Adding strictly correlated electrons to 6 sites of a simple cubic lattice

A finite lattice model has any number of electrons, at most one per site. The sites are A (0,0,0), B (1,0,0), C (2,0,0), D (0,1,0), E (1,1,0), F (1,2,0). The screened pair energy 200 exp(−r/2)/r is rounded to w = 121, 70, 37, 29 at squared distances r² = 1, 2, 4, 5. For 0 ≤ x ≤ 1 the mean occupations are ρ = A 0.3, B x, C x, D 0.9, E 0.5, F 0.9. A plan is a mixture of configurations (lists of occupied sites) with these means, and V(x) is the least mean repulsion of any plan.

The pair energies are
    B   C   D   E   F
A 121  37 121  70  29
B     121  70 121  37
C          29  70  29
D             121  70
E                 121

Lower bounds. For a potential u on the sites, let c be the least of repulsion minus summed u over the 64 configurations. Averaging over a plan gives V(x) ≥ c + Σ u_i ρ_i(x), a line of slope u_B + u_C. Each u below is optimal at the stated x, and a configuration that attains c is in brackets.
1. At x = 0, u = (150, 107, 58, 242, 242, 191) has c = 220 − 583 = −363 (ADF) and Σuρ = 555.7 + 165x, so V ≥ 192.7 + 165x.
2. At x = 1, u = (308, 400, 257, 341, 433, 257) has c = 664 − 1563 = −899 (ABCDF) and Σuρ = 847.1 + 657x, so V ≥ −51.9 + 657x.
3. Lines 1 and 2 cross at x ≈ 0.50, where u = (238, 246, 146, 322, 363, 230) has c = 448 − 1069 = −621 (ACDE) and Σuρ = 749.7 + 392x, so V ≥ 128.7 + 392x.
4. Lines 1 and 3 cross at x ≈ 0.28, where u = (187, 148, 99, 279, 283, 191) has c = 315 − 756 = −441 (ACDF) and Σuρ = 620.6 + 247x, so V ≥ 179.6 + 247x.
5. Lines 2 and 3 cross at x ≈ 0.68, where u = (238, 279, 179, 322, 363, 230) has c = 448 − 1102 = −654 (ACDE) and Σuρ = 749.7 + 458x, so V ≥ 95.7 + 458x.
6. Lines 1 and 4 cross at x ≈ 0.16, where u = (187, 144, 95, 279, 279, 191) has c = 315 − 752 = −437 (ACDF) and Σuρ = 618.6 + 239x, so V ≥ 181.6 + 239x.
7. Lines 3 and 4 cross at x ≈ 0.35, where u = (220, 210, 128, 312, 345, 220) has c = 315 − 880 = −565 (ACDF) and Σuρ = 717.3 + 338x, so V ≥ 152.3 + 338x.
8. Lines 2 and 5 cross at x ≈ 0.74, where u = (300, 351, 208, 341, 392, 249) has c = 448 − 1241 = −793 (ABDF) and Σuρ = 817 + 559x, so V ≥ 24 + 559x.
9. Lines 3 and 7 cross at x ≈ 0.44, where u = (228, 226, 136, 312, 353, 220) has c = 448 − 1029 = −581 (ACDE) and Σuρ = 723.7 + 362x, so V ≥ 142.7 + 362x.
10. Lines 5 and 8 cross at x ≈ 0.71, where u = (290, 331, 198, 341, 382, 249) has c = 448 − 1211 = −763 (ABDF) and Σuρ = 809 + 529x, so V ≥ 46 + 529x.
11. Lines 2 and 8 cross at x ≈ 0.77, where u = (300, 384, 241, 341, 425, 249) has c = 499 − 1358 = −859 (ABEF) and Σuρ = 833.5 + 625x, so V ≥ −25.5 + 625x.
12. Lines 2 and 11 cross at x ≈ 0.83, where u = (308, 400, 249, 349, 433, 257) has c = 664 − 1563 = −899 (ABCDF) and Σuρ = 854.3 + 649x, so V ≥ −44.7 + 649x.

Upper bounds. At both ends, and wherever the highest line changes, a plan attains it:
x = 0: 0.3 DEF + 0.3 DF + 0.2 ADF + 0.1 AEF + 0.1 DE costs 0.3·312 + 0.3·70 + 0.2·220 + 0.1·220 + 0.1·121 = 192.7.
Lines 1 and 6, x = 11.1/74 = 0.15: 0.3 DEF + 0.2 ADF + 0.15 BDF + 0.15 CDF + 0.1 AEF + 0.1 DE costs 0.3·312 + 0.2·220 + 0.15·177 + 0.15·128 + 0.1·220 + 0.1·121 = 217.45.
Lines 6 and 4, x = 2/8 = 0.25: 0.3 DEF + 0.25 BDF + 0.2 ACDF + 0.1 AEF + 0.1 DE + 0.05 CDF costs 0.3·312 + 0.25·177 + 0.2·315 + 0.1·220 + 0.1·121 + 0.05·128 = 241.35.
Lines 4 and 7, x = 27.3/91 = 0.3: 0.3 BDF + 0.3 DEF + 0.2 ACDF + 0.1 AEF + 0.1 CDE costs 0.3·177 + 0.3·312 + 0.2·315 + 0.1·220 + 0.1·220 = 253.7.
Lines 7 and 9, x = 9.6/24 = 0.4: 0.4 BDF + 0.2 CDEF + 0.1 ACDF + 0.1 ADEF + 0.1 AEF + 0.1 CDE costs 0.4·177 + 0.2·440 + 0.1·315 + 0.1·532 + 0.1·220 + 0.1·220 = 287.5.
Lines 9 and 3, x = 14/30 = 7/15: 7/15 BDF + 7/30 CDEF + 0.1 ACDE + 0.1 ACEF + 1/15 ADEF + 1/30 ACDF costs (7/15)·177 + (7/30)·440 + 0.1·448 + 0.1·356 + (1/15)·532 + (1/30)·315 = 9349/30.
Lines 3 and 5, x = 33/66 = 0.5: 0.4 BDF + 0.2 CDEF + 0.1 ACDE + 0.1 ACDF + 0.1 ACEF + 0.1 BDEF costs 0.4·177 + 0.2·440 + 0.1·448 + 0.1·315 + 0.1·356 + 0.1·540 = 324.7.
Lines 5 and 10, x = 49.7/71 = 0.7: 0.4 BCDF + 0.3 BDEF + 0.1 ACDE + 0.1 ACDF + 0.1 ACEF costs 0.4·356 + 0.3·540 + 0.1·448 + 0.1·315 + 0.1·356 = 416.3.
Lines 10 and 8, x = 22/30 = 11/15: 7/15 BCDF + 7/30 BDEF + 0.1 ACDE + 0.1 ACEF + 1/15 ACDEF + 1/30 ABDF costs (7/15)·356 + (7/30)·540 + 0.1·448 + 0.1·356 + (1/15)·697 + (1/30)·448 = 6509/15.
Lines 8 and 11, x = 49.5/66 = 0.75: 0.5 BCDF + 0.2 BDEF + 0.1 ACDE + 0.1 ACDEF + 0.05 ABEF + 0.05 ACEF costs 0.5·356 + 0.2·540 + 0.1·448 + 0.1·697 + 0.05·499 + 0.05·356 = 443.25.
Lines 11 and 12, x = 19.2/24 = 0.8: 0.5 BCDF + 0.2 ACDEF + 0.1 ABEF + 0.1 BCDE + 0.1 BDEF costs 0.5·356 + 0.2·697 + 0.1·499 + 0.1·532 + 0.1·540 = 474.5.
Lines 12 and 2, x = 7.2/8 = 0.9: 0.4 BCDF + 0.2 BCDEF + 0.1 ABCDF + 0.1 ABEF + 0.1 ACDEF + 0.1 BCDE costs 0.4·356 + 0.2·789 + 0.1·664 + 0.1·499 + 0.1·697 + 0.1·532 = 539.4.
x = 1: 0.3 BCDEF + 0.3 BCDF + 0.2 ABCDF + 0.1 ABCEF + 0.1 BCDE costs 0.3·789 + 0.3·356 + 0.2·664 + 0.1·756 + 0.1·532 = 605.1.
Mixing neighbouring plans attains it in between, so V is exact throughout. Its greatest sag below its end-to-end chord is 74.2, and relative to that the largest gap was 66% with 2 lines, 16% with 3 or 4, 6.3% with 5 or 6, 4.3% with 7, 2.2% with 8 to 10 and 0.81% with 11.

At a kink two potentials are optimal, so their difference stops a combination of counts n from fluctuating:
x | slope | in every optimal plan
0.15 | 165 → 239 | n(ABCDE) = 2
0.25 | 239 → 247 | n(BCE) = 1
0.3 | 247 → 338 | 62n(BE) + 33n(AD) + 29n(CF) = 124, and also n(ABDE) = 2
0.4 | 338 → 362 | 2n(B) + n(ACE) = 2
7/15 | 362 → 392 | 2n(B) + n(ACDEF) = 4
0.5 | 392 → 458 | n(BC) = 1
0.7 | 458 → 529 | 52n(AB) + 19n(CDEF) = 109
11/15 | 529 → 559 | 2n(B) + n(ACE) = 3
0.75 | 559 → 625 | n(BCE) = 2
0.8 | 625 → 649 | 2n(B) + n(ACDEF) = 5
0.9 | 649 → 657 | n(C) − n(D) = 0
For any bias b between 247 and 338, V(x) − bx is least at x = 0.3. Of the slope's overall rise of 492, the kink where the total number is sharp carries 71 at x = 0.7 (four electrons). The mean total is whole at x = 0.2, with no kink.